The Jordan–Wigner solution of the transverse-field Ising model on a hexagon

Each site has a spin ½ with Pauli matrices X, Y, Z, and a string is a product of these. Enclose the lowest eigenvalue E₀ of
  (a) H = −2X₁X₂ − 2X₂X₃ − 2X₃X₄ − 2X₄X₅ − 2X₅X₆ − 2X₁X₆ − Z₁ − Z₂ − Z₃ − Z₄ − Z₅ − Z₆
  (b) H = −X₁X₂ − X₂X₃ − X₃X₄ − X₄X₅ − X₅X₆ − X₁X₆ − 2Z₁ − 2Z₂ − 2Z₃ − 2Z₄ − 2Z₅ − 2Z₆
  (c) H = −X₁X₂ − X₂X₃ + 2X₃X₄ − X₄X₅ − X₅X₆ + 2X₁X₆ − 3Z₁ − Z₂ − 2Z₃ − 3Z₄ − Z₅ − 2Z₆

Bounds, including intermediate ones, are rounded outwards (lower ones down, upper ones up). Percentages come from the rounded numbers as printed.

(a) Let aⱼ = Z₁⋯Zⱼ₋₁Xⱼ and bⱼ = Z₁⋯Zⱼ₋₁Yⱼ, which all anticommute and square to 1. The parity Π = Z₁Z₂Z₃Z₄Z₅Z₆ commutes with H. Then X₁X₂ = ia₂b₁, X₂X₃ = ia₃b₂, X₃X₄ = ia₄b₃, X₄X₅ = ia₅b₄, X₅X₆ = ia₆b₅, X₁X₆ = −ia₁b₆Π, Z₁ = −ia₁b₁, Z₂ = −ia₂b₂, Z₃ = −ia₃b₃, Z₄ = −ia₄b₄, Z₅ = −ia₅b₅, Z₆ = −ia₆b₆. So H = Σ Mⱼₖ iaⱼbₖ in each sector. Rotating the a's and the b's separately makes M diagonal, so the levels are Σ ±ε over its singular values ε. The level −Σε has Π = sign det M, and each change of a sign flips Π.

For Π = 1, M = [[1, 0, 0, 0, 0, 2], [−2, 1, 0, 0, 0, 0], [0, −2, 1, 0, 0, 0], [0, 0, −2, 1, 0, 0], [0, 0, 0, −2, 1, 0], [0, 0, 0, 0, −2, 1]] and MMᵀ = [[5, −2, 0, 0, 0, 2], [−2, 5, −2, 0, 0, 0], [0, −2, 5, −2, 0, 0], [0, 0, −2, 5, −2, 0], [0, 0, 0, −2, 5, −2], [2, 0, 0, 0, −2, 5]], with characteristic polynomial x⁶ − 30x⁵ + 351x⁴ − 2020x³ + 5919x² − 8190x + 4225 = (x − 5)²(x² − 10x + 13)². Its roots x = ε² give
  ε² = 5, so ε = √5, twice
  ε² = 5 − 2√3, so 1.239 < ε < 1.24, twice
  ε² = 5 + 2√3, so 2.909 < ε < 2.91, twice
As det M = 65, no mode need be excited. The lowest level is at least −1.24 − 1.24 − √5 − √5 − 2.91 − 2.91 = −83/10 − 2√5 ≥ −12.773 and at most −12.768.

For Π = −1, M = [[1, 0, 0, 0, 0, −2], [−2, 1, 0, 0, 0, 0], [0, −2, 1, 0, 0, 0], [0, 0, −2, 1, 0, 0], [0, 0, 0, −2, 1, 0], [0, 0, 0, 0, −2, 1]] and MMᵀ = [[5, −2, 0, 0, 0, −2], [−2, 5, −2, 0, 0, 0], [0, −2, 5, −2, 0, 0], [0, 0, −2, 5, −2, 0], [0, 0, 0, −2, 5, −2], [−2, 0, 0, 0, −2, 5]], with characteristic polynomial x⁶ − 30x⁵ + 351x⁴ − 2020x³ + 5919x² − 8190x + 3969 = (x − 9)(x − 7)²(x − 3)²(x − 1). Its roots x = ε² give
  ε² = 9, so ε = 3
  ε² = 7, so ε = √7, twice
  ε² = 3, so ε = √3, twice
  ε² = 1, so ε = 1
As det M = −63, no mode need be excited. The lowest level is −1 − √3 − √3 − √7 − √7 − 3 = −4 − 2√3 − 2√7 ≈ −12.7556.

So −12.773 ≤ E₀ ≤ −12.768, and the ground state has Π = 1. The term-by-term bound, −18, is 41% deeper than this lower bound.

(b) For Π = 1, M = [[2, 0, 0, 0, 0, 1], [−1, 2, 0, 0, 0, 0], [0, −1, 2, 0, 0, 0], [0, 0, −1, 2, 0, 0], [0, 0, 0, −1, 2, 0], [0, 0, 0, 0, −1, 2]] and MMᵀ = [[5, −2, 0, 0, 0, 2], [−2, 5, −2, 0, 0, 0], [0, −2, 5, −2, 0, 0], [0, 0, −2, 5, −2, 0], [0, 0, 0, −2, 5, −2], [2, 0, 0, 0, −2, 5]], with characteristic polynomial x⁶ − 30x⁵ + 351x⁴ − 2020x³ + 5919x² − 8190x + 4225 = (x − 5)²(x² − 10x + 13)². Its roots x = ε² give
  ε² = 5, so ε = √5, twice
  ε² = 5 − 2√3, so 1.239 < ε < 1.24, twice
  ε² = 5 + 2√3, so 2.909 < ε < 2.91, twice
As det M = 65, no mode need be excited. The lowest level is at least −1.24 − 1.24 − √5 − √5 − 2.91 − 2.91 = −83/10 − 2√5 ≥ −12.773 and at most −12.768.

For Π = −1, M = [[2, 0, 0, 0, 0, −1], [−1, 2, 0, 0, 0, 0], [0, −1, 2, 0, 0, 0], [0, 0, −1, 2, 0, 0], [0, 0, 0, −1, 2, 0], [0, 0, 0, 0, −1, 2]] and MMᵀ = [[5, −2, 0, 0, 0, −2], [−2, 5, −2, 0, 0, 0], [0, −2, 5, −2, 0, 0], [0, 0, −2, 5, −2, 0], [0, 0, 0, −2, 5, −2], [−2, 0, 0, 0, −2, 5]], with characteristic polynomial x⁶ − 30x⁵ + 351x⁴ − 2020x³ + 5919x² − 8190x + 3969 = (x − 9)(x − 7)²(x − 3)²(x − 1). Its roots x = ε² give
  ε² = 9, so ε = 3
  ε² = 7, so ε = √7, twice
  ε² = 3, so ε = √3, twice
  ε² = 1, so ε = 1
As det M = 63, the lowest mode must be excited. The lowest level is −√3 − √3 − √7 − √7 − 3 + 1 = −2 − 2√3 − 2√7 ≈ −10.7556.

So −12.773 ≤ E₀ ≤ −12.768, and the ground state has Π = 1. The term-by-term bound, −18, is 41% deeper than this lower bound.

(c) For Π = 1, M = [[3, 0, 0, 0, 0, −2], [−1, 1, 0, 0, 0, 0], [0, −1, 2, 0, 0, 0], [0, 0, 2, 3, 0, 0], [0, 0, 0, −1, 1, 0], [0, 0, 0, 0, −1, 2]] and MMᵀ = [[13, −3, 0, 0, 0, −4], [−3, 2, −1, 0, 0, 0], [0, −1, 5, 4, 0, 0], [0, 0, 4, 13, −3, 0], [0, 0, 0, −3, 2, −1], [−4, 0, 0, 0, −1, 5]], with characteristic polynomial x⁶ − 40x⁵ + 550x⁴ − 3080x³ + 7225x² − 6000x + 1600 = (x³ − 20x² + 75x − 40)². Its roots x = ε² give
  0.79 < ε < 0.8, twice, where x³ − 20x² + 75x − 40 goes from about −0.74 to 0.070
  2.02 < ε < 2.03, twice, where it goes from about 0.97 to −0.59
  3.9 < ε < 3.91, twice, where it goes from about −7.4 to 5.3
As det M = 40, no mode need be excited. The lowest level is at least −0.8 − 0.8 − 2.03 − 2.03 − 3.91 − 3.91 = −13.48 and at most −13.420.

For Π = −1, M = [[3, 0, 0, 0, 0, 2], [−1, 1, 0, 0, 0, 0], [0, −1, 2, 0, 0, 0], [0, 0, 2, 3, 0, 0], [0, 0, 0, −1, 1, 0], [0, 0, 0, 0, −1, 2]] and MMᵀ = [[13, −3, 0, 0, 0, 4], [−3, 2, −1, 0, 0, 0], [0, −1, 5, 4, 0, 0], [0, 0, 4, 13, −3, 0], [0, 0, 0, −3, 2, −1], [4, 0, 0, 0, −1, 5]], with characteristic polynomial x⁶ − 40x⁵ + 550x⁴ − 3080x³ + 7225x² − 6000x + 1024 = (x³ − 20x² + 75x − 64)(x³ − 20x² + 75x − 16). Its roots x = ε² give
  1.11 < ε < 1.12, where x³ − 20x² + 75x − 64 goes from about −0.083 to 0.58
  1.83 < ε < 1.84, where it goes from about 0.42 to −0.52
  3.92 < ε < 3.93, where it goes from about −5.6 to 7.8
  0.47 < ε < 0.48, where x³ − 20x² + 75x − 16 goes from about −0.40 to 0.23
  2.16 < ε < 2.17, where it goes from about 0.12 to −1.9
  3.88 < ε < 3.89, where it goes from about −7.8 to 4.3
As det M = 32, the lowest mode must be excited. The lowest level is at least −1.12 − 1.84 − 2.17 − 3.89 − 3.93 + 0.47 = −12.48 and at most −12.420.

So −13.480 ≤ E₀ ≤ −13.420, and the ground state has Π = 1. The term-by-term bound, −20, is 48% deeper than this lower bound.